Raising a lower bound a few operators at a time: 6 electrons in 5 orbitals of the anion N=NN=[C-]S, with one electron removed

The anion CH₂N₃S⁻ (SMILES N=NN=[C-]S, with its heavy atoms numbered from the left). Bond lengths in Å: N3–C 1.24; C–S 1.86. We keep 6 electrons in 5 atom-centred combinations of RHF/6-31G orbitals, and freeze the other 40. They are 1 = sp(C→S), 2 = sp(S→C), 3 = p(N3), 4 = p(C), 5 = p(S).

Let a_p and b_p remove an up and a down electron from orbital p, and E_pq = a_p†a_q + b_p†b_q. Then H = Σ h_pq E_pq + ½ Σ (pq|rs) (E_pq E_rs − δ_qr E_ps) is defined by these rounded integrals, with h_pq = h_qp and (pq|rs) = (qp|rs) = (rs|pq). Any others are set to zero. That can drop small repulsion integrals, apart from their mean field, which we add to h. With that and the rounding, this H is only a model of the active space. Energies are in millihartree.
h11 = −1995, h22 = −2089, h33 = −1717, h44 = −1782, h55 = −1822, h12 = −344, h13 = −16, h14 = −20, h15 = 1, h23 = −4, h24 = −15, h25 = −1, h34 = −170, h45 = −72
(11|11) = 719, (11|22) = 380, (11|33) = 356, (11|44) = 580, (11|55) = 282, (22|22) = 562, (22|33) = 228, (22|44) = 307, (22|55) = 442, (33|33) = 728, (33|44) = 358, (33|55) = 188, (44|44) = 612, (44|55) = 248, (55|55) = 464
(12|12) = 12, (13|13) = 2, (14|14) = 47, (24|24) = 2, (25|25) = 41, (34|34) = 6, (45|45) = 2
(11|12) = 12, (11|14) = 6, (11|34) = −11, (22|12) = 27, (22|14) = 5, (22|23) = 3, (22|34) = −3, (22|35) = 2, (22|45) = 4, (33|12) = −8, (33|13) = 2, (33|14) = −2, (33|24) = 2, (33|34) = −14, (33|35) = 4, (33|45) = −4, (44|14) = 7, (44|25) = 2, (44|34) = −8, (44|45) = −6, (55|12) = 9, (55|14) = 3, (55|23) = 2, (55|35) = 2
(12|45) = 3, (13|14) = −3, (14|15) = 3, (14|24) = 2, (14|25) = 10, (15|24) = 2, (15|25) = 3, (24|25) = 5

Here we take one electron away, and keep the same orbitals and geometry.

E₀ is the lowest energy of this finite-basis H for N↑ = 3 up and N↓ = 2 down electrons. Write u_p = a_p†a_p and d_p = b_p†b_p for the occupations. ⟨H⟩ is linear in the moments, the expectation values of normal-ordered products, which make up the reduced density matrices (RDMs). As H is real, we can take the state to be real, so that a product and its adjoint have the same moment. Minimizing ⟨H⟩ over all values of the moments that meet a chosen set of necessary conditions is a semidefinite program, and gives a lower bound (the variational 2-RDM method, or bootstrap).

The N-representability conditions that we impose are:
- Sum rules: ⟨(N↑ − 3)X⟩ = ⟨(N↓ − 2)X⟩ = 0, where X is 1, a_p†a_q or b_p†b_q.
- Box bounds: a product of occupations has a moment between 0 and 1, and any other moment is within ±0.5.
- ⟨A†A⟩ ≥ 0 for each single operator A that is a product of one or two creators or annihilators.
- The square O†O has ⟨O†O⟩ ≥ 0 for every real combination O of the operators in a chosen basis, so that their moment matrix ⟨A†B⟩ is positive semidefinite. It has a block for each way of changing N↑ and N↓: a†a (with b†b and 1), a†b, b†a, aa, ba, bb, a†a†, a†b†, b†b†, a, b, a† and b†. Complete blocks give the P (pair), Q (hole pair) and G (particle–hole) conditions.

This H is small enough to diagonalize, so we do that first. To make a trial state, we take the main kets of the exact lowest state, and optimize and round their amplitudes. This trial state, which we don't normalize, gives an upper bound. In its kets, pq creates the singlet pair a_p†b_q† + a_q†b_p†, pp creates a_p†b_p†, and a lone p creates a_p†.
ψ = 100|22 34 5⟩ + 96|22 33 5⟩ + 81|12 33 5⟩ + 78|12 34 5⟩ + 57|22 44 5⟩ − 46|12 55 3⟩ + 45|11 33 5⟩ − 41|22 55 3⟩ + 40|12 44 5⟩ + 39|11 34 5⟩ − 36|11 55 3⟩ − 20|12 55 4⟩ − 20|22 44 3⟩ + 19|11 44 5⟩ − 19|22 55 4⟩ − 18|22 45 3⟩ + 17|22 33 4⟩ − 14|11 55 4⟩ − 14|12 45 3⟩ + 11|12 33 4⟩ − 11|12 44 3⟩ − 8|11 45 3⟩ + 5|11 33 4⟩ − 5|11 44 3⟩ + 5|25 33 1⟩ + 5|25 34 1⟩ + 4|14 23 5⟩ + 3|13 22 5⟩ − 2|11 23 5⟩ + 2|14 22 5⟩ + 2|25 44 1⟩ − |11 24 5⟩ − |14 55 3⟩ − |23 44 5⟩ + |24 33 5⟩ + |34 55 2⟩
Its energy is U ≈ −6980.431, and its correlation energy, counted from the determinant of its most occupied natural orbitals, is 44. The orbitals hold 0.67, 1.33, 1.17, 0.75 and 1.08 electrons. By the gap we mean U minus the lower bound, and by a gain or loss a rise or fall of the lower bound. We also solve with complete blocks beforehand, and use that bound and E₀ to judge our progress and decide when to stop.

We start from 45 operators, and add 42 by a quick search that, after each solve, takes the candidate with the highest estimated gain per operator. That gives this basis:
Complete blocks: aa, ba, bb
Block a†a: u1, a1†a2, a2†a1, u2, u4, u5, d1, b1†b2, b2†b1, d2, d4, d5
Block a†b: a1†b2, a1†b4, a2†b1, a2†b2, a2†b4, a4†b3, a4†b4, a4†b5, a5†b1, a5†b2, a5†b4, a5†b5
Block b†a: b5†a1, b5†a2
Block a†a†: all but a2†a5†, a3†a4† and a3†a5†
Block a†b†: a1†b1†, a1†b2†, a2†b2†, a3†b3†, a3†b4†, a4†b3†, a4†b4†, a4†b5†, a5†b5†
The bound is then −6999.21.

At each step we look for single operators or small groups that would rule out the current minimizer, and shortlist them, mainly by cheap estimates that use ψ. We try each candidate by solving again, and keep the one that raises the bound most per operator. Those that we show or work through are picked afterwards: the winner, and a sample that favours large gains and violations. Choices are made before rounding, and ties or very near ties are broken arbitrarily. Gains, losses and computed bounds follow from the rounded gaps, so a very small gain or loss shows as zero. Moments, matrix entries, weights and other diagnostics are each rounded from unrounded values, so they can disagree in the last digits, or show as zero when small. Numbers are computed in floating point unless they are called proved. Proved bounds are rounded outwards, and the windows between them come from the printed numbers, as do percentages. By the minimizer we mean the optimal moments, taken near their analytic centre if they aren't unique.

In tables, O combines the new operators, and perhaps some already in the basis, so that its square has a negative average at the minimizer.

Steps 1 to 7, showing only what we keep:
step | gap | add | O | ⟨O†O⟩ | in ψ | gain
1 | 18.78 | 1 | u2 + 0.7 a1†a2 + 0.7 u5 + 0.4 d5 + 0.2 d2 − 1.8 | −0.014 | 0.026 | 2.49
2 | 16.29 | a1†b1 | a2†b1 + 0.6 a1†b1 − 0.3 a4†b3 | −0.016 | 0.021 | 1.90
3 | 14.39 | a3†b3 | a2†b4 + a3†b3 + 0.7 a4†b4 + 0.6 a1†b4 | −0.35 | 0.011 | 1.14
4 | 13.25 | a2†a5† | a2†a5† + 0.5 a1†a3† + 0.5 a2†a3† | −0.037 | 0.0045 | 0.98
5 | 12.27 | a3†b2 | a5†b4 + 0.6 a3†b2 | −0.11 | 0.086 | 0.71
6 | 11.56 | b4†b5 | (no short one found with round coefficients and a sizeable violation) | – | – | 0.76
7 | 10.80 | a1†b3† | a3†b3† + 0.4 a4†b3† + 0.2 a1†b3† | −0.010 | 0.014 | 0.67

The dual solution is a certificate: it writes ⟨H⟩ as the bound plus nonnegative terms, such as weighted squares. A term's slack is its value in ψ, so the slacks add up to the gap and show where the bound, or ψ, falls short. In a tight certificate, an operator's square can therefore have a large weight only if the operator nearly annihilates ψ. A certificate's split into squares isn't unique, so squares that we quote in different places can come from different splits. If a square averages to −v at the minimizer, forcing it up to zero should raise the bound by about kv²/2, where k is its stiffness. A new operator often gains more than that, since it allows other squares too. One extra solve gives the stiffness of every square: 1/k = gᵀ(∇²Φ)⁻¹g, where g is the gradient of that average with respect to the independent moments, and Φ = −μ Σ log det is the interior-point solver's barrier, summed over the blocks and scalar inequalities, at the central path's point with μ = gap/200.

Step 8. The gap is 10.13. We try 30 candidates, and show 6.
Slack in each block or other part of the certificate, leaving out any that rounds to zero: a†a 1.7, a†b 1.8, aa 0.2, ba 4.9, bb 0.7, a†a† 0.3, a†b† 0.5.
Terms with most slack, taking at most one from each block: the square of b4a1 + 0.84 b5a1 − 0.69 b4a2 + 0.52 b3a1 + … with weight 36 has 1.7; the square of a2†a1 − 0.98 u2 − 0.98 d2 + 0.97 b2†b1 + … with weight 105 has 1.5; the square of a5†b5 − 0.89 a1†b1 − 0.64 a2†b1 − 0.61 a2†b2 + … with weight 71 has 0.9.
The off-diagonal moments that lower the minimizer's energy most, relative to ψ, are ⟨a1†b4†b1a4⟩ = −0.035 (−0.007 in ψ; coefficient 94 in ⟨H⟩, counting every term with this moment), ⟨a4†a5⟩ = 0.127 (0.110 in ψ; coefficient −144 in ⟨H⟩) and ⟨a2†b5†b2a5⟩ = −0.043 (−0.014 in ψ; coefficient 82 in ⟨H⟩).
add | lowest eigenvector of the enlarged matrix | eigenvalue −v | eigenvector's square in ψ | k | kv²/2 | gain
a3†a4, b1†b4, b2†b4 | 0.6 b2†b4 + 0.5 a3†a4 + 0.4 b1†b4 + 0.4 u4 + … | −0.057 | 0.0069 | 180 | 0.29 | 0.34
b4†b3 | 0.4 d4 + 0.4 b2†b1 + 0.4 d1 − 0.3 b4†b3 + … | −0.0071 | 0.0070 | 5200 | 0.13 | 0.34
a3†b4 | 0.7 a3†b4 − 0.4 a5†b5 + 0.3 a5†b2 − 0.3 a2†b4 + … | −0.026 | 0.0075 | 210 | 0.07 | 0.32
a4†b1 | 0.5 a4†b1 + 0.4 a3†b2 + 0.3 a2†b2 + 0.3 a2†b1 + … | −0.026 | 0.019 | 280 | 0.09 | 0.15
a3†a5† | 0.7 a3†a5† − 0.5 a2†a4† − 0.3 a1†a4† + 0.2 a4†a5† + … | −0.062 | 0.0029 | 39 | 0.07 | 0.20
a2†b1† | 0.6 a2†b1† + 0.5 a3†b3† + 0.3 a4†b4† + 0.3 a3†b4† + … | −0.052 | 0.0015 | 150 | 0.20 | 0.49
We keep a2†b1†, which puts a pair into sp(C→S) and sp(S→C). The operator a2†b1† + 0.7 a1†b1† puts an electron into the bonding combination of sp(S→C) and sp(C→S), φ2 + 0.7φ1 (where φ_p is orbital p), which already holds 0.99 up electrons. So its square averages to only 0.0048 in ψ, against 0.24 for a2†b1† alone. The new certificate has a2†b1† in the square of a2†b1† + 0.91 a2†b2† + 0.33 a1†b1† + 0.15 a5†b5† + …, with weight 90, and its cross terms with a2†b1† supply −164 of the coefficient −688 of ⟨b1†b2⟩ in ⟨H⟩.

Step 9. The gap is 9.64. We try 32 candidates, and show 5.
Gains from some candidates: a4†a3 → 0.32; a3†b4 → 0.31; a5†b3 → 0.30; a1†b4†, a4†b1† and a4†b2† → 0.98; a4†b1† → 0.13.
A larger group can help where its members can't. So when progress is slow, we may also add many of a block's operators at once, and repeatedly drop those that the certificate needs least. Of the groups along the way that are small enough for one step (never over 14) and keep over 15% of the gain that the pruning starts with, we take the one that gains most per operator. Blocks that are hardly violated or lack fewer than four operators are left out. A dash means that the operators added gain too little to be worth pruning, or that pruning left no such group.
block | lowest eigenvalue if complete | missing operators | gain from all | group left by pruning | its gain | per operator
a†a | −0.17 | 37 | 6.49 | a1†a4, u3, a4†a3, a4†a5, a5†a1, a5†a2, a5†a4, b1†b4, b2†b4, d3, b3†b4, b4†b3, b5†b1, b5†b3 | 2.61 | 0.19
a†b | −0.092 | 10 | 1.73 | a1†b3, a2†b3, a5†b3 | 0.80 | 0.27
b†a | −0.12 | 23 | 2.71 | b1†a1, b1†a2, b1†a3, b2†a1, b2†a2, b2†a3, b3†a3, b4†a3, b5†a4, b5†a5 | 1.97 | 0.20
a†b† | −0.13 | 14 | 3.98 | a1†b4†, a1†b5†, a2†b5†, a4†b1†, a4†b2†, a5†b2† | 2.23 | 0.37
We keep a1†b4†, a1†b5†, a2†b5†, a4†b1†, a4†b2† and a5†b2†.

Step 10. The gap is 7.41. We try 30 candidates, and show 13.
Terms with most slack: the square of d2 − 0.9 a2†a1 − 0.84 b2†b1 + 0.84 u2 + … with weight 137 has 1.4; the square of b3a3 − 0.51 b4a4 − 0.46 b3a4 − 0.31 b3a1 + … with weight 131 has 0.7.
(a) The minimizer has ⟨a2†b3†b2a5⟩ = −0.043 (0.00 in ψ; coefficient 0 in ⟨H⟩), ⟨a1†b3†b2a5⟩ = −0.030 (−0.003 in ψ; coefficient 0 in ⟨H⟩), ⟨d2⟩ = 0.650, ⟨d3⟩ = 0.479, ⟨u1d2⟩ = 0.24, ⟨u2d2⟩ = 0.41, ⟨u5d3⟩ = 0.473 and ⟨d2a1†a2⟩ = 0.309. For O = a5†b3 − 0.8 a2†b2 − 0.6 a1†b2,
⟨O†O⟩ = [⟨d3⟩ − ⟨u5d3⟩] + 0.64[⟨d2⟩ − ⟨u2d2⟩] + 0.36[⟨d2⟩ − ⟨u1d2⟩] + 1.6⟨a2†b3†b2a5⟩ + 1.2⟨a1†b3†b2a5⟩ − 0.96⟨d2a1†a2⟩ = 0.006 + 0.154 + 0.148 − 0.069 − 0.036 − 0.297 = −0.094, against 0.010 in ψ.
Adding a5†b3 would give the enlarged matrix the lowest eigenvalue −0.068, whose eigenvector's square has stiffness 86, which suggests a gain of 0.20. It gains 0.45.
(b) The minimizer has ⟨d4a1†a2⟩ = 0.174 (0.183 in ψ; coefficient 0 in ⟨H⟩) and ⟨u4⟩ = 0.351 (0.342 in ψ). For A = a2†b4†, B = a4†b2†, C = a1†b4† and D = a4†b1†,
⟨A†A⟩ = 1 − ⟨u2⟩ − ⟨d4⟩ + ⟨u2d4⟩ = 0.2155
⟨A†B⟩ = ⟨a2†b4†b2a4⟩ = 0.0091, ⟨B†B⟩ = 1 − ⟨u4⟩ − ⟨d2⟩ + ⟨u4d2⟩ = 0.2500
⟨A†C⟩ = −⟨a1†a2⟩ + ⟨d4a1†a2⟩ = −0.2793, ⟨B†C⟩ = ⟨a1†b4†b2a4⟩ = −0.0104, ⟨C†C⟩ = 1 − ⟨u1⟩ − ⟨d4⟩ + ⟨u1d4⟩ = 0.3792
⟨A†D⟩ = ⟨a2†b4†b1a4⟩ = −0.0081, ⟨B†D⟩ = −⟨b1†b2⟩ + ⟨u4b1†b2⟩ = −0.3077, ⟨C†D⟩ = ⟨a1†b4†b1a4⟩ = −0.0165, ⟨D†D⟩ = 1 − ⟨u4⟩ − ⟨d1⟩ + ⟨u4d1⟩ = 0.4010
So O = A + 0.9B + 0.8C + 0.7D has ⟨O†O⟩ = −0.0058, against 0.016 in ψ.
Adding a2†b4† would give eigenvalue −0.0083 and stiffness 2700, so we expect 0.09. It gains 0.21.
Gains from other candidates: a2†a3 and a5†a4 → 0.37; a3†a4 → 0.21; a4†a3 → 0.21; b4†b3 → 0.29; a1†b3 → 0.13; a2†b3 → 0.22; a4†b2 → 0.22; a3†a5† → 0.16; a2†b3† → 0.27; a5†b1† → 0.35; a5†b3† → 0.26.
We keep a5†b3, which moves an electron from p(N3) to p(S) and flips its spin. The operator a5†b3 − 1.1 a5†b4 takes an electron from the antibonding combination of p(N3) and p(C), φ3 − 1.1φ4, which holds only 0.03 down electrons. So its square averages to only 0.00038 in ψ, against 0.0064 for a5†b3 alone. The new certificate has a5†b3 in the square of a5†b3 + 0.52 a3†b3 + 0.37 a4†b4 − 0.36 a5†b4 − 0.05 a5†b5 + …, with weight 18, and its cross terms with a5†b3 supply 1.7 of the coefficient 4 of ⟨u5b3†b5⟩ in ⟨H⟩.

Step 11. The gap is 6.96. We try 30 candidates, and show 12.
(a) The minimizer has ⟨a4†b2†b1a5⟩ = 0.089 (0.059 in ψ; coefficient 6 in ⟨H⟩) and ⟨a3†b3†b1a5⟩ = 0.011 (0.000 in ψ; coefficient 0 in ⟨H⟩). For A = a5†b1†, B = a3†b3†, C = a4†b3† and D = a4†b2†,
⟨A†A⟩ = 1 − ⟨u5⟩ − ⟨d1⟩ + ⟨u5d1⟩ = 0.025
⟨A†B⟩ = ⟨a3†b3†b1a5⟩ = 0.011, ⟨B†B⟩ = 1 − ⟨u3⟩ − ⟨d3⟩ + ⟨u3d3⟩ = 0.081
⟨A†C⟩ = ⟨a4†b3†b1a5⟩ = 0.016, ⟨B†C⟩ = −⟨a3†a4⟩ + ⟨d3a3†a4⟩ = −0.182, ⟨C†C⟩ = 1 − ⟨u4⟩ − ⟨d3⟩ + ⟨u4d3⟩ = 0.41
⟨A†D⟩ = ⟨a4†b2†b1a5⟩ = 0.089, ⟨B†D⟩ = ⟨a3†b3†b2a4⟩ = −0.002, ⟨C†D⟩ = −⟨b2†b3⟩ + ⟨u4b2†b3⟩ = 0.01, ⟨D†D⟩ = 1 − ⟨u4⟩ − ⟨d2⟩ + ⟨u4d2⟩ = 0.25
So O = A − 0.8B − 0.4C − 0.3D has ⟨O†O⟩ = −0.034, against 0.0032 in ψ.
Adding a5†b1† would give eigenvalue −0.028 and stiffness 43, so we expect 0.02. It gains 0.36.
(b) The minimizer has ⟨a3†b5†b4a5⟩ = −0.066 (−0.02 in ψ; coefficient 0 in ⟨H⟩), ⟨d4⟩ = 0.40, ⟨d5⟩ = 0.119, ⟨u3d4⟩ = 0.34 and ⟨u5d5⟩ = 0.099. For O = a5†b5 − 0.7 a3†b4,
⟨O†O⟩ = [⟨d5⟩ − ⟨u5d5⟩] + 0.49[⟨d4⟩ − ⟨u3d4⟩] + 1.4⟨a3†b5†b4a5⟩ = 0.020 + 0.029 − 0.092 = −0.043, against 0.010 in ψ.
Adding a3†b4 would give eigenvalue −0.037 and stiffness 460, so we expect 0.31. It gains 0.31.
(c) The minimizer has ⟨d5a3†a5⟩ = −0.032 (−0.011 in ψ; coefficient 4 in ⟨H⟩) and ⟨u3d5⟩ = 0.104 (0.085 in ψ). For O = a3†b5 − 0.9 a5†b5,
⟨O†O⟩ = [⟨d5⟩ − ⟨u3d5⟩] + 0.81[⟨d5⟩ − ⟨u5d5⟩] + 1.8⟨d5a3†a5⟩ = 0.015 + 0.016 − 0.058 = −0.027, against 0.0027 in ψ.
Adding a3†b5 would give eigenvalue −0.024 and stiffness 770, so we expect 0.22. It gains 0.23.
Gains from other candidates: a3†a4 → 0.19; a4†a3 → 0.19; b4†b3 → 0.20; a2†b3 → 0.15; a3†a4† → 0.18; a3†a5† → 0.14; a2†b4† → 0.16; a3†b1† → 0.12; a5†b3† → 0.16.
We keep a5†b1†, which puts a pair into sp(C→S) and p(S). The operator a5†b1† + 1.4 a5†b2† puts an electron into the bonding combination of sp(C→S) and sp(S→C), φ1 + 1.4φ2, which already holds 0.99 down electrons. So its square averages to only 0.0032 in ψ, against 0.016 for a5†b1† alone. The new certificate has a5†b1† in the square of a5†b2† + 0.58 a5†b1† + 0.26 a2†b5† − 0.19 a2†b1† + …, with weight 54.

Step 12. The gap is 6.60. We try 30 candidates, and show 8.
(a) The minimizer has ⟨a2†a4†a5a3⟩ = 0.06 (0.00 in ψ; coefficient 0 in ⟨H⟩). For A = a3†a5†, B = a2†a4† and C = a1†a4†,
⟨A†A⟩ = 1 − ⟨u3⟩ − ⟨u5⟩ + ⟨u3u5⟩ = 0
⟨A†B⟩ = ⟨a2†a4†a5a3⟩ = 0.060, ⟨B†B⟩ = 1 − ⟨u2⟩ − ⟨u4⟩ + ⟨u2u4⟩ = 0.22
⟨A†C⟩ = ⟨a1†a4†a5a3⟩ = 0.03, ⟨B†C⟩ = −⟨a1†a2⟩ + ⟨u4a1†a2⟩ = −0.30, ⟨C†C⟩ = 1 − ⟨u1⟩ − ⟨u4⟩ + ⟨u1u4⟩ = 0.43
So O = A − 0.8B − 0.5C has ⟨O†O⟩ = −0.12, against 0.007 in ψ.
Adding a3†a5† would give eigenvalue −0.067 and stiffness 33, so we expect 0.07. It gains 0.14.
(b) The minimizer has ⟨a3†b5†b4a5⟩ = −0.065 (−0.02 in ψ; coefficient 0 in ⟨H⟩), ⟨d4⟩ = 0.40, ⟨d5⟩ = 0.119, ⟨u3d4⟩ = 0.34 and ⟨u5d5⟩ = 0.099. For O = a5†b5 − 0.7 a3†b4,
⟨O†O⟩ = [⟨d5⟩ − ⟨u5d5⟩] + 0.49[⟨d4⟩ − ⟨u3d4⟩] + 1.4⟨a3†b5†b4a5⟩ = 0.020 + 0.029 − 0.091 = −0.042, against 0.010 in ψ.
Adding a3†b4 would give eigenvalue −0.043 and stiffness 210, so we expect 0.19. It gains 0.28.
Gains from other candidates: a3†a4 → 0.23; a5†a1, b1†b3 and b2†b3 → 0.18; a5†a4 → 0.27; a2†b3 → 0.17; a3†a4† → 0.16; a5†b3† → 0.15.
We keep a3†b4, which moves an electron from p(C) to p(N3) and flips its spin. To see why a3†b4 and a3†b3 go together, note that a3†b4|12 44 5⟩ = a3†b3|12 34 5⟩. These kets have amplitudes 40 and 78 in ψ, so they cancel in a3†b4 − 0.51 a3†b3. Its square averages to 0.00068 in ψ, against 0.070 for a3†b4 alone. The new certificate has a3†b4 in the square of a3†b4 − 0.62 a3†b3 − 0.32 a4†b3 + 0.19 a4†b4 + …, with weight 78, and its cross terms with a3†b4 supply −97 of the coefficient −340 of ⟨b3†b4⟩ in ⟨H⟩.

Step 13. The gap is 6.32. We try 30 candidates.
Slack by part: a†a 1.4, a†b 0.8, aa 0.2, ba 2.0, bb 0.5, a†a† 0.2, a†b† 1.2.
Off the diagonal, the energy is lowered most by ⟨a4†a5⟩ = 0.124 (0.110 in ψ; coefficient −144 in ⟨H⟩), ⟨b4†b5⟩ = 0.203 (0.192 in ψ; coefficient −144 in ⟨H⟩) and ⟨a2†b5†b2a5⟩ = −0.026 (−0.014 in ψ; coefficient 82 in ⟨H⟩).
As a check, we then solve for each operator not yet in block a†a, with these gains: a1†a3 → 0.03; a1†a4 → 0.01; a1†a5 → 0.01; a2†a3 → 0.17; a2†a4 → 0.01; a2†a5 → 0.01; a3†a1 → 0.01; a3†a2 → 0.14; u3 → 0.00; a3†a4 → 0.16; a3†a5 → 0.02; a4†a1 → 0.00; a4†a2 → 0.01; a4†a3 → 0.07; a4†a5 → 0.01; a5†a1 → 0.01; a5†a2 → 0.01; a5†a3 → 0.03; a5†a4 → 0.31; b1†b3 → 0.01; b1†b4 → 0.00; b1†b5 → 0.01; b2†b3 → 0.05; b2†b4 → 0.02; b2†b5 → 0.01; b3†b1 → 0.01; b3†b2 → 0.01; d3 → 0.00; b3†b4 → 0.06; b3†b5 → 0.11; b4†b1 → 0.02; b4†b2 → 0.01; b4†b3 → 0.21; b5†b1 → 0.01; b5†b2 → 0.01; b5†b3 → 0.01; b5†b4 → 0.05.
And for each not yet in block a†b: a1†b3 → 0.13; a1†b5 → 0.08; a2†b3 → 0.13; a2†b5 → 0.04; a3†b1 → 0.13; a3†b5 → 0.07; a4†b1 → 0.06; a4†b2 → 0.05.
The best of these is also the best of our candidates. We keep a5†a4, which moves an electron from p(C) to p(S). The new certificate has a5†a4 in the square of a5†a4 − 0.81 d2 + 0.66 b2†b1 + 0.79 + …, with weight 30.

Step 14. The gap is 6.01. We try 42 candidates, and show 7.
add | eigenvector | −v | in ψ | k | kv²/2 | gain
a5†a1, b1†b3, b2†b3 | 0.7 a5†a1 − 0.6 b2†b3 − 0.4 b1†b3 + 0.09 a2†a1 + … | −0.063 | 0.0054 | 37 | 0.07 | 0.13
a5†a2, b1†b3, b2†b3 | 0.7 a5†a2 − 0.6 b2†b3 − 0.4 b1†b3 + 0.06 a2†a1 + … | −0.085 | 0.0093 | 17 | 0.06 | 0.11
b4†b3 | 0.4 b2†b1 + 0.4 d4 + 0.4 d1 − 0.3 b4†b3 + … | −0.0045 | 0.0037 | 9100 | 0.09 | 0.18
a2†b3 | 0.6 a2†b3 + 0.5 a5†b2 + 0.5 a5†b1 + 0.2 a1†b4 + … | −0.073 | 0.010 | 22 | 0.06 | 0.12
a3†b1 | 0.6 a3†b1 + 0.5 a2†b2 − 0.4 a3†b2 + 0.2 a1†b2 + … | −0.012 | 0.0025 | 1000 | 0.07 | 0.12
a3†a4† | 0.7 a3†a4† − 0.6 a2†a5† − 0.3 a1†a5† − 0.2 a2†a4† + … | −0.065 | 0.0006 | 24 | 0.05 | 0.15
a5†b3† | 0.7 a5†b3† − 0.5 a2†b2† − 0.3 a2†b1† − 0.3 a1†b2† + … | −0.11 | 0.001 | 12 | 0.07 | 0.07
We keep b4†b3, which moves an electron from p(N3) to p(C). The operator b4†b3 − 1.1 d4 takes an electron from the antibonding combination of p(N3) and p(C), φ3 − 1.1φ4, which holds only 0.03 down electrons. So its square averages to only 0.058 in ψ, against 0.49 for b4†b3 alone.

Step 15. The gap is 5.83. We try 30 candidates, and show 6.
add | eigenvector | −v | in ψ | k | kv²/2 | gain
b3†b4 | 0.5 d4 + 0.4 b2†b1 − 0.4 d2 + 0.3 b3†b4 + … | −0.0035 | 0.0017 | 16000 | 0.10 | 0.23
b5†b3 | 0.8 a5†a4 − 0.4 d5 − 0.2 b2†b1 + 0.1 b5†b3 + … | −0.0017 | 0.0018 | 28000 | 0.04 | 0.11
a3†b1 | 0.6 a3†b1 + 0.5 a2†b2 − 0.4 a3†b2 + 0.2 a1†b1 + … | −0.011 | 0.0025 | 1100 | 0.07 | 0.14
a4†b1 | 0.5 a5†b1 + 0.5 a4†b1 + 0.4 a3†b2 + 0.3 a2†b1 + … | −0.0069 | 0.0053 | 950 | 0.02 | 0.05
a3†a5† | 0.7 a3†a5† − 0.5 a2†a4† − 0.3 a1†a4† + 0.2 a2†a5† + … | −0.064 | 0.0024 | 34 | 0.07 | 0.15
a5†b3† | 0.7 a5†b3† − 0.5 a2†b2† − 0.3 a2†b1† − 0.3 a1†b2† + … | −0.12 | 0.001 | 12 | 0.09 | 0.07
We keep b3†b4, which moves an electron from p(C) to p(N3). The new certificate has b3†b4 in the square of d4 + 0.76 d1 + 0.48 b3†b4 − 1.48 + …, with weight 78, and its cross terms with b3†b4 supply −110 of the coefficient −340 of ⟨b3†b4⟩ in ⟨H⟩.

Step 16. The gap is 5.60. We try 30 candidates, and show 7.
add | eigenvector | −v | in ψ | k | kv²/2 | gain
a3†a4 | 0.6 a3†a4 − 0.5 b2†b1 − 0.3 d1 + 0.3 u4 + … | −0.016 | 0.0022 | 1500 | 0.19 | 0.17
a4†a3 | 0.6 u1 + 0.5 a2†a1 − 0.3 a1†a2 − 0.2 a4†a3 + … | −0.0033 | 0.0020 | 5600 | 0.03 | 0.20
a5†a2, b1†b3, b2†b3 | 0.7 a5†a2 − 0.6 b2†b3 − 0.4 b1†b3 + 0.07 a2†a1 + … | −0.10 | 0.009 | 15 | 0.08 | 0.17
b3†b5 | 0.5 b3†b5 − 0.4 d1 − 0.3 b2†b1 − 0.3 b3†b4 + … | −0.0040 | 0.0015 | 23000 | 0.18 | 0.39
a2†b3 | 0.6 a2†b3 + 0.5 a5†b2 + 0.5 a5†b1 + 0.3 a1†b4 + … | −0.089 | 0.011 | 19 | 0.08 | 0.16
a3†a4† | 0.7 a3†a4† − 0.6 a2†a5† − 0.4 a1†a5† − 0.2 a2†a4† + … | −0.067 | 0.0005 | 23 | 0.05 | 0.12
a5†b3† | 0.7 a5†b3† − 0.5 a2†b2† − 0.3 a2†b1† − 0.3 a1†b2† + … | −0.14 | 0.001 | 10 | 0.10 | 0.09
We keep b3†b5, which moves an electron from p(S) to p(N3). The operator b3†b5 − 0.5 b3†b4 takes an electron from the combination of orbitals φ5 − 0.5φ4, which holds only 0.008 down electrons. So its square averages to only 0.0094 in ψ, against 0.10 for b3†b5 alone.

Step 17. The gap is 5.21. We try 30 candidates, and show 8.
Terms with most slack: the square of u2 − 0.91 b2†b1 − 0.89 d1 − 0.76 a2†a1 + … with weight 138 has 0.7; the square of b3a3 − 0.46 b3a4 − 0.4 b4a3 + 0.31 b1a4 + … with weight 135 has 0.40.
add | eigenvector | −v | in ψ | k | kv²/2 | gain
a2†a3 | 0.9 a5†a4 − 0.3 a2†a3 + 0.2 u4 − 0.2 u5 + … | −0.019 | 0.018 | 130 | 0.02 | 0.17
a3†a2 | 0.8 a5†a4 − 0.3 b3†b5 − 0.3 b4†b5 − 0.3 a3†a2 + … | −0.018 | 0.018 | 140 | 0.02 | 0.12
b5†b3 | 0.5 b2†b1 − 0.4 d5 + 0.4 d1 + 0.2 b5†b3 + … | −0.0032 | 0.0026 | 12000 | 0.06 | 0.26
b5†b4 | 0.4 d5 − 0.3 d4 − 0.3 b2†b1 − 0.2 b5†b4 + … | −0.0025 | 0.0022 | 21000 | 0.07 | 0.21
a1†b3 | 0.7 a5†b2 + 0.5 a1†b3 − 0.4 a1†b4 + 0.3 a5†b1 + … | −0.050 | 0.015 | 52 | 0.07 | 0.17
a2†b3 | 0.6 a2†b3 + 0.5 a5†b2 + 0.5 a5†b1 + 0.2 a1†b4 + … | −0.091 | 0.012 | 18 | 0.07 | 0.15
a4†b1 | 0.5 a4†b1 + 0.5 a5†b1 + 0.4 a3†b2 + 0.4 a2†b1 + … | −0.0047 | 0.0053 | 1200 | 0.01 | 0.04
a5†b3† | 0.7 a5†b3† − 0.5 a2†b2† − 0.3 a2†b1† − 0.3 a1†b2† + … | −0.14 | 0.001 | 10 | 0.10 | 0.09
We keep b5†b3, which moves an electron from p(N3) to p(S).

Step 18. The gap is 4.95. We try 30 candidates, and show 7.
add | eigenvector | −v | in ψ | k | kv²/2 | gain
a3†a1 | 0.7 a5†a4 − 0.4 a3†a1 − 0.3 d5 − 0.3 b3†b5 + … | −0.016 | 0.013 | 180 | 0.02 | 0.05
a3†a4 | 0.6 a3†a4 − 0.5 b2†b1 − 0.3 d1 + 0.3 u4 + … | −0.017 | 0.0024 | 1600 | 0.23 | 0.21
a4†a3 | 0.4 u4 + 0.4 u1 − 0.4 d5 − 0.3 a4†a3 + … | −0.0060 | 0.0022 | 5100 | 0.09 | 0.27
a2†b3 | 0.6 a2†b3 + 0.5 a5†b2 + 0.4 a5†b1 + 0.2 a1†b4 + … | −0.10 | 0.012 | 15 | 0.08 | 0.13
a3†a5† | 0.7 a3†a5† − 0.5 a2†a4† − 0.3 a1†a4† + 0.2 a2†a5† + … | −0.062 | 0.0026 | 32 | 0.06 | 0.13
a2†b3† | 0.5 a2†b3† − 0.4 a3†b3† + 0.4 a2†b2† − 0.3 a1†b2† + … | −0.0075 | 0.0039 | 1900 | 0.05 | 0.11
a2†b4† | 0.5 a2†b4† + 0.4 a2†b1† − 0.3 a3†b3† + 0.3 a4†b4† + … | −0.0041 | 0.0033 | 4500 | 0.04 | 0.08
We keep a4†a3, which moves an electron from p(N3) to p(C).

Step 19. The gap is 4.68. We try 30 candidates, and show 11.
(a) The minimizer has ⟨a2†a4†a5a3⟩ = 0.052 (0.00 in ψ; coefficient 0 in ⟨H⟩), ⟨u3⟩ = 0.682, ⟨u4⟩ = 0.3448, ⟨u5⟩ = 0.97, ⟨u2u3⟩ = 0.458, ⟨u4u5⟩ = 0.3166, ⟨a4†a5⟩ = 0.118, ⟨u4a2†a3⟩ = 0.017 and ⟨u5a2†a3⟩ = −0.043. For O = a5†a4 − 0.3 a2†a3 + 0.2 u4 − 0.2 u5,
⟨O†O⟩ = [⟨u4⟩ − ⟨u4u5⟩] + 0.09[⟨u3⟩ − ⟨u2u3⟩] + 0.04⟨u4⟩ + 0.04⟨u5⟩ − 0.6⟨a2†a4†a5a3⟩ − 0.4⟨a4†a5⟩ − 0.12⟨u4a2†a3⟩ + 0.12⟨u5a2†a3⟩ − 0.08⟨u4u5⟩ = 0.1010 (diagonal) − 0.1109 (cross terms) = −0.0099, against 0.024 in ψ.
Adding a2†a3 would give eigenvalue −0.015 and stiffness 170, so we expect 0.02. It gains 0.21.
(b) The minimizer has ⟨a1†b2†b3a5⟩ = 0.08 (0.00 in ψ; coefficient 0 in ⟨H⟩). For A = a5†b2, B = a1†b3 and C = a1†b4,
⟨A†A⟩ = ⟨d2⟩ − ⟨u5d2⟩ = 0.020
⟨A†B⟩ = −⟨a1†b2†b3a5⟩ = −0.085, ⟨B†B⟩ = ⟨d3⟩ − ⟨u1d3⟩ = 0.32
⟨A†C⟩ = −⟨a1†b2†b4a5⟩ = −0.002, ⟨B†C⟩ = ⟨b3†b4⟩ − ⟨u1b3†b4⟩ = 0.29, ⟨C†C⟩ = ⟨d4⟩ − ⟨u1d4⟩ = 0.30
So O = A + 0.7B − 0.6C has ⟨O†O⟩ = −0.075, against 0.037 in ψ.
Adding a1†b3 would give eigenvalue −0.058 and stiffness 45, so we expect 0.08. It gains 0.20.
Gains from other candidates: a5†a1, b1†b3 and b2†b3 → 0.23; a2†b3 → 0.17; a3†b5 → 0.20; a3†a4† → 0.12; a3†a5† → 0.11; a2†b3† → 0.15; a3†b1† → 0.06; a5†b3† → 0.09; a5†b4† → 0.04.
We keep a2†a3, which moves an electron from p(N3) to sp(S→C).

Step 20. The gap is 4.47. We try 30 candidates, and show 9.
(a) The minimizer has ⟨a2†b2†b3a5⟩ = 0.103 (0.00 in ψ; coefficient 0 in ⟨H⟩), ⟨u2⟩ = 0.68, ⟨u5⟩ = 0.972, ⟨d2⟩ = 0.65, ⟨d3⟩ = 0.485, ⟨u2d2⟩ = 0.41 and ⟨u5d3⟩ = 0.477. For O = a5†b3† − 0.8 a2†b2†,
⟨O†O⟩ = [1 − ⟨u5⟩ − ⟨d3⟩ + ⟨u5d3⟩] + 0.64[1 − ⟨u2⟩ − ⟨d2⟩ + ⟨u2d2⟩] − 1.6⟨a2†b2†b3a5⟩ = 0.020 + 0.051 − 0.165 = −0.094, against 0.068 in ψ.
Adding a5†b3† would give eigenvalue −0.16 and stiffness 8.8, so we expect 0.11. It gains 0.10.
(b) The minimizer has ⟨u3d5⟩ = 0.095 (0.085 in ψ) and ⟨d5a3†a5⟩ = −0.015 (−0.011 in ψ; coefficient 4 in ⟨H⟩). For A = a3†b5, B = a5†b5 and C = a1†b2,
⟨A†A⟩ = ⟨d5⟩ − ⟨u3d5⟩ = 0.0136
⟨A†B⟩ = −⟨d5a3†a5⟩ = 0.0150, ⟨B†B⟩ = ⟨d5⟩ − ⟨u5d5⟩ = 0.0147
⟨A†C⟩ = −⟨a1†b5†b2a3⟩ = 0.018, ⟨B†C⟩ = −⟨a1†b5†b2a5⟩ = −0.031, ⟨C†C⟩ = ⟨d2⟩ − ⟨u1d2⟩ = 0.41
So O = A − B − 0.1C has ⟨O†O⟩ = −0.0074, against 0.0026 in ψ.
Adding a3†b5 would give eigenvalue −0.0068 and stiffness 830, so we expect 0.02. It gains 0.18.
(c) The minimizer has ⟨u5a2†a3⟩ = −0.022 (−0.007 in ψ; coefficient 4 in ⟨H⟩) and ⟨a1†a3⟩ = 0.014 (0.007 in ψ; coefficient −32 in ⟨H⟩). For A = a3†a5†, B = a2†a5† and C = a1†a5†,
⟨A†A⟩ = 1 − ⟨u3⟩ − ⟨u5⟩ + ⟨u3u5⟩ = 0.002
⟨A†B⟩ = −⟨a2†a3⟩ + ⟨u5a2†a3⟩ = −0.009, ⟨B†B⟩ = 1 − ⟨u2⟩ − ⟨u5⟩ + ⟨u2u5⟩ = 0.007
⟨A†C⟩ = −⟨a1†a3⟩ + ⟨u5a1†a3⟩ = −0.006, ⟨B†C⟩ = −⟨a1†a2⟩ + ⟨u5a1†a2⟩ = −0.011, ⟨C†C⟩ = 1 − ⟨u1⟩ − ⟨u5⟩ + ⟨u1u5⟩ = 0.018
So O = A + 0.9B + 0.6C has ⟨O†O⟩ = −0.021, against 0.0005 in ψ.
Adding a3†a5† would give eigenvalue −0.012 and stiffness 200, so we expect 0.01. It gains 0.02.
Gains from other candidates: a5†a3 → 0.07; b1†b3 and b2†b3 → 0.16; b3†b1 and b3†b2 → 0.12; a1†b3 → 0.15; a2†b3 → 0.15; a3†b1 → 0.09.
We keep a3†b5, which moves an electron from p(S) to p(N3) and flips its spin. The new certificate has a3†b5 in the square of a3†b5 + 0.82 a5†b3 + 0.72 a3†b4 + 0.7 a4†b4 + …, with weight 37.

Step 21. The gap is 4.29. We try 30 candidates, and show 7.
Slack by part: single operators 0.01, a†a 0.85, a†b 0.63, aa 0.08, ba 1.20, bb 0.45, a†a† 0.13, a†b† 0.94.
(a) The minimizer has ⟨a1†b2†b3a5⟩ = 0.08 (0.00 in ψ; coefficient 0 in ⟨H⟩). For A = a5†b2, B = a1†b3 and C = a1†b4,
⟨A†A⟩ = ⟨d2⟩ − ⟨u5d2⟩ = 0.019
⟨A†B⟩ = −⟨a1†b2†b3a5⟩ = −0.075, ⟨B†B⟩ = ⟨d3⟩ − ⟨u1d3⟩ = 0.32
⟨A†C⟩ = −⟨a1†b2†b4a5⟩ = −0.003, ⟨B†C⟩ = ⟨b3†b4⟩ − ⟨u1b3†b4⟩ = 0.291, ⟨C†C⟩ = ⟨d4⟩ − ⟨u1d4⟩ = 0.30
So O = A + 0.7B − 0.6C has ⟨O†O⟩ = −0.062, against 0.037 in ψ.
Adding a1†b3 would give eigenvalue −0.052 and stiffness 46, so we expect 0.06. It gains 0.15.
(b) The minimizer has ⟨a1†b2†b3a2⟩ = 0.005 (−0.004 in ψ; coefficient 0 in ⟨H⟩) and ⟨u2b2†b3⟩ = −0.017 (−0.006 in ψ; coefficient 6 in ⟨H⟩). For A = b2†b3, B = a2†a1, C = b1†b3 and D = u2,
⟨A†A⟩ = ⟨d3⟩ − ⟨d2d3⟩ = 0.164
⟨A†B⟩ = ⟨a1†b2†b3a2⟩ = 0.0054, ⟨B†B⟩ = ⟨u1⟩ − ⟨u1u2⟩ = 0.320
⟨A†C⟩ = −⟨d3b1†b2⟩ = −0.2245, ⟨B†C⟩ = ⟨a1†b1†b3a2⟩ = 0.0116, ⟨C†C⟩ = ⟨d3⟩ − ⟨d1d3⟩ = 0.322
⟨A†D⟩ = ⟨u2b2†b3⟩ = −0.0172, ⟨B†D⟩ = ⟨a1†a2⟩ = 0.454, ⟨C†D⟩ = ⟨u2b1†b3⟩ = 0.009, ⟨D†D⟩ = ⟨u2⟩ = 0.680
So O = A − 0.8B + 0.7C + 0.6D has ⟨O†O⟩ = −0.013, against 0.016 in ψ.
Adding b1†b3 and b2†b3 would give eigenvalue −0.015 and stiffness 1400, so we expect 0.16. They gain 0.21, and separately they gain 0.04 and 0.14.
Gains from other candidates: a2†b3 → 0.13; a2†b5 → 0.02; a2†b3† → 0.13; a3†b2† → 0.05; a5†b3† → 0.10.
We keep a1†b3, which moves an electron from p(N3) to sp(C→S) and flips its spin.

Step 22. The gap is 4.14. We try 29 candidates, and show 11.
(a) The minimizer has ⟨u5a2†a3⟩ = −0.024 (−0.007 in ψ; coefficient 4 in ⟨H⟩). For A = a3†a5†, B = a2†a5† and C = a1†a5†,
⟨A†A⟩ = 1 − ⟨u3⟩ − ⟨u5⟩ + ⟨u3u5⟩ = 0.002
⟨A†B⟩ = −⟨a2†a3⟩ + ⟨u5a2†a3⟩ = −0.012, ⟨B†B⟩ = 1 − ⟨u2⟩ − ⟨u5⟩ + ⟨u2u5⟩ = 0.007
⟨A†C⟩ = −⟨a1†a3⟩ + ⟨u5a1†a3⟩ = −0.008, ⟨B†C⟩ = −⟨a1†a2⟩ + ⟨u5a1†a2⟩ = −0.011, ⟨C†C⟩ = 1 − ⟨u1⟩ − ⟨u5⟩ + ⟨u1u5⟩ = 0.02
So O = A + 0.9B + 0.6C has ⟨O†O⟩ = −0.028, against 0.0005 in ψ.
Adding a3†a5† would give eigenvalue −0.016 and stiffness 180, so we expect 0.02. It gains 0.02.
(b) The minimizer has ⟨u2b2†b3⟩ = −0.018 (−0.006 in ψ; coefficient 6 in ⟨H⟩) and ⟨u2d2⟩ = 0.408 (0.416 in ψ). For A = a2†b2†, B = a2†b3†, C = a2†b1† and D = a1†b3†,
⟨A†A⟩ = 1 − ⟨u2⟩ − ⟨d2⟩ + ⟨u2d2⟩ = 0.079
⟨A†B⟩ = −⟨b2†b3⟩ + ⟨u2b2†b3⟩ = −0.0108, ⟨B†B⟩ = 1 − ⟨u2⟩ − ⟨d3⟩ + ⟨u2d3⟩ = 0.162
⟨A†C⟩ = −⟨b1†b2⟩ + ⟨u2b1†b2⟩ = −0.1364, ⟨B†C⟩ = −⟨b1†b3⟩ + ⟨u2b1†b3⟩ = −0.007, ⟨C†C⟩ = 1 − ⟨u2⟩ − ⟨d1⟩ + ⟨u2d1⟩ = 0.241
⟨A†D⟩ = ⟨a1†b3†b2a2⟩ = −0.008, ⟨B†D⟩ = −⟨a1†a2⟩ + ⟨d3a1†a2⟩ = −0.229, ⟨C†D⟩ = ⟨a1†b3†b1a2⟩ = 0.008, ⟨D†D⟩ = 1 − ⟨u1⟩ − ⟨d3⟩ + ⟨u1d3⟩ = 0.352
So O = A + 0.7B + 0.6C + 0.5D has ⟨O†O⟩ = −0.015, against 0.0057 in ψ.
Adding a2†b3† would give eigenvalue −0.011 and stiffness 1300, so we expect 0.08. It gains 0.12.
Gains from other candidates: a1†a4, a2†a4 and a3†a4 → 0.17; a3†a5 → 0.04; b2†b3 → 0.11; b5†b4 → 0.10; a4†b1 → 0.04; a4†b2 → 0.06; a3†a4† → 0.03; a2†b4† → 0.10; a3†b2† → 0.05.
We keep a2†b3†, which puts a pair into sp(S→C) and p(N3).

Step 23. The gap is 4.02. We try 33 candidates, and show 7.
Off the diagonal, the energy is lowered most by ⟨a1†b4†b1a4⟩ = −0.018 (−0.007 in ψ; coefficient 94 in ⟨H⟩), ⟨a4†a5⟩ = 0.117 (0.110 in ψ; coefficient −144 in ⟨H⟩) and ⟨a2†b5†b2a5⟩ = −0.025 (−0.014 in ψ; coefficient 82 in ⟨H⟩).
Gains from some candidates: b5†b4 → 0.06; a2†b3 → 0.09; a3†b1 → 0.07; a3†a4† → 0.03; a3†a5† → 0.02; a2†b4† → 0.09; a3†b5† → 0.07.
We again try pruning whole blocks.
block | lowest eigenvalue if complete | missing operators | gain from all | group left by pruning | its gain | per operator
a†a | −0.031 | 30 | 1.33 | u3, a3†a4, a3†a5, d3, b5†b4 | 0.26 | 0.052
a†b | −0.018 | 6 | 0.35 | a2†b3, a2†b5 | 0.18 | 0.090
b†a | −0.015 | 23 | 0.37 | b1†a1, b1†a2, b1†a4, b2†a1, b2†a2, b2†a4, b3†a3, b4†a4, b4†a5, b5†a4, b5†a5 | 0.27 | 0.025
a†b† | −0.015 | 6 | 0.35 | a2†b4†, a3†b5† | 0.15 | 0.075
We keep a2†b3 and a2†b5.

At step 14 we also tried adding many operators at once and pruning them, but got no better small group. With 29 operators added, the bound is −6984.27 and the gap is 3.84. We stop here to keep the program small.

To judge what completing one block would gain, we can add up kv²/2 over the negative eigenvectors that it would have at the last minimizer:
block | lowest eigenvalue | Σ kv²/2 | gain
a†a | −0.032 | 0.21 | 1.18
a†b | −0.014 | 0.06 | 0.17
b†a | −0.016 | 0.10 | 0.32
a†a† | −0.036 | 0.01 | 0.05
a†b† | −0.018 | 0.11 | 0.26
b†b† | 0.0007 | 0 | 0.00
Completing every block, which gives all of P, Q and G, would leave a gap of 2.057. Adding the T1 and T2 conditions as well, ⟨O†O + OO†⟩ ≥ 0 for every cubic O, would leave 0.491.

To see which of the first 18 choices still matter, we take each out of the final basis in turn:
operators | gain when added | loss if removed now
1 | 2.49 | 0.44
a1†b1 | 1.90 | 0.35
a3†b3 | 1.14 | 0.49
a2†a5† | 0.98 | 0.62
a3†b2 | 0.71 | 0.41
b4†b5 | 0.76 | 0.59
a1†b3† | 0.67 | 0.35
a2†b1† | 0.49 | 0.16
a1†b4†, a1†b5†, a2†b5†, a4†b1†, a4†b2†, a5†b2† | 2.23 | 2.21
a5†b3 | 0.45 | 0.24
a5†b1† | 0.36 | 0.36
a3†b4 | 0.28 | 0.11
a5†a4 | 0.31 | 0.47
b4†b3 | 0.18 | 0.36
b3†b4 | 0.23 | 0.92
b3†b5 | 0.39 | 0.58
b5†b3 | 0.26 | 0.29
a4†a3 | 0.27 | 0.41

The sum-of-squares certificate for the conditions that we chose, rounded to rational numbers and verified in exact arithmetic, proves E₀ ≥ −6984.28. These are some of its main squares:
weight | operator | slack
330 | u2 + 0.69 d2 − 0.52 a2†a1 − 1.76 + … | 0.25
303 | a3†b3† + 0.42 a4†b3† + 0.09 a5†b5† + 0.08 a3†b4† + … | 0.14
253 | d1 + 0.77 u1 + 0.58 b2†b1 − 1.33 + … | 0.35
187 | a4†b3 + 0.5 a3†b3 − 0.45 a4†b4 − 0.17 a5†b3 + … | 0.16
85 | b3a3 − 0.96 b3a4 − 0.15 b5a5 + 0.11 b3a5 + … | 0.12
39 | u4 + 0.89 d4 + 0.89 b3†b4 − 1.9 + … | 0.07
Note that a3†b3†|12 44 5⟩ = −a4†b3†|12 34 5⟩. These kets have amplitudes 40 and 78 in ψ, so they cancel in a3†b3† + 0.51 a4†b3†. Its square averages to 0.0016 in ψ, against 0.085 for a3†b3† alone.

With the trial state, we have proved −6984.28 ≤ E₀ ≤ −6980.43, a window of 3.85, or 8.8% of ψ's correlation energy. Our earlier diagonalization gave E₀ ≈ −6980.90, so the lower bound is off by 3.38 and the upper by 0.47.